Rabi model with a Stark term: bounds on ⟨σz⟩

A doublet (σz = ±1, σ₊ = σ₋† = |↑⟩⟨↓|) couples to an untruncated oscillator a. In units of a's quantum,
H = a†a + σz − 0.5σz a†a + 0.2(a + a†)(σ₊ + σ₋).
Enclose ⟨σz⟩ in the lowest of the states that H connects to |0,↓⟩ (no quanta).

Bounds are rounded outwards (lower ones down, upper ones up), and pivots are rounded down. Widths come from the printed numbers.

aσ₊ annihilates |0,↓⟩, and a†σ₊ and a†σ₋ alternately generate |0,↓⟩, |1,↑⟩, |2,↓⟩, |3,↑⟩, |4,↓⟩, …. In this chain d(n) = ⟨n|H|n⟩ and β(n) = ⟨n−1|H|n⟩², counting sites from 0.
|2j,↓⟩: d(2j) = 2j − 1 + 0.5(2j) = 3j − 1, β(2j) = 0.04(2j).
|2j+1,↑⟩: d(2j+1) = (2j+1) + 1 − 0.5(2j+1) = j + 1.5, β(2j+1) = 0.04(2j+1).
Thus d = −1, 1.5, 2, 2.5, 5, 3.5, 8, 4.5, … and β = 0, 0.04, 0.08, 0.12, 0.16, 0.2, 0.24, 0.28, ….

The lowest state is a trial state for H + εσz, whose lowest level therefore obeys E(ε) ≤ E(0) + ε⟨σz⟩. So E(0) is needed from above, and E(±ε) from below. The state ψ = (100, −8, 1) has Σψ² = 10065 and Σdψ² = −10000 + 96 + 2 = −9902, and the links subtract 2(800√0.04 + 8√0.08) ≥ 324.5, so ⟨H⟩ ≤ (−9902 − 324.5)/10065 ≤ −1.016. Its own value of σz, (−10000 + 64 − 1)/10065 ≈ −0.987, is no bound.

For ε = 0.05, d(2j) = 3j − 1.05 and d(2j+1) = j + 1.55. For any weight q > 0, a link can lower the energy by at most qψ(n)² + (β/q)ψ(n−1)², by a completed square. So H ≥ diag R, with R(n) = d(n) − q(n) − β(n+1)/q(n+1) and q(0) = 0. The weights q(2j) = 1.25(2j) and q(2j+1) = 0.4(2j+1) give
R(2j) = 3j − 1.05 − 1.25(2j) − 0.1 = 0.5j − 1.15,
R(2j+1) = j + 1.55 − 0.4(2j+1) − 0.032 = 0.2j + 1.118.
Beyond site 3, R(n) ≥ R(4) = −0.15 ≥ x = −1.0656, so there the pivots of H − x, eliminated inwards by p(n) = d(n) − x − β(n+1)/p(n+1), are at least q(n). From q(4) = 5, rounding down:
p(3): 3.6156 − 0.16/5 → 3.5836
p(2): 3.0156 − 0.12/3.5836 → 2.9821
p(1): 2.6156 − 0.08/2.9821 → 2.5887
p(0): 0.0156 − 0.04/2.5887 → 0.0001
All are positive, so E(0.05) ≥ −1.0656.

For ε = −0.05, d(2j) = 3j − 0.95 and d(2j+1) = j + 1.45. The same q gives R(2j) = 0.5j − 1.05 and R(2j+1) = 0.2j + 1.018. Beyond site 3, R(n) ≥ R(4) = −0.05 ≥ x = −0.9669, and from q(4) = 5:
p(3): 3.4169 − 0.16/5 → 3.3849
p(2): 3.0169 − 0.12/3.3849 → 2.9814
p(1): 2.4169 − 0.08/2.9814 → 2.39
p(0): 0.0169 − 0.04/2.39 → 0.0001
So E(−0.05) ≥ −0.9669.

Hence ⟨σz⟩ ≥ (−1.0656 + 1.016)/0.05 = −0.992 and ⟨σz⟩ ≤ (−1.016 + 0.9669)/0.05 = −0.982. With more digits in the energies:
last site kept | ε | lower | upper | width/range of σz
1 | ±0.1 | −0.9902 | −0.9839 | 0.0032
1 | ±0.01 | −1.008 | −0.966 | 0.021
1 | ±0.001 | −1.20 | −0.78 | 0.21
3 | ±0.1 | −0.9882 | −0.9860 | 0.0011
3 | ±0.01 | −0.98728 | −0.98706 | 1.1e-4
3 | ±0.001 | −0.987200 | −0.987143 | 2.9e-5
5 | ±0.1 | −0.9882 | −0.9860 | 0.0011
5 | ±0.01 | −0.98728 | −0.98706 | 1.1e-4
5 | ±0.001 | −0.987182 | −0.987161 | 1.1e-5

The curvature −E″(0) ≈ 0.020 adds about 0.020|ε| to the width at small ε, while errors in the energies are divided by |ε|. From the row with last site 5 and ε = ±0.001, −0.987182 ≤ ⟨σz⟩ ≤ −0.987161.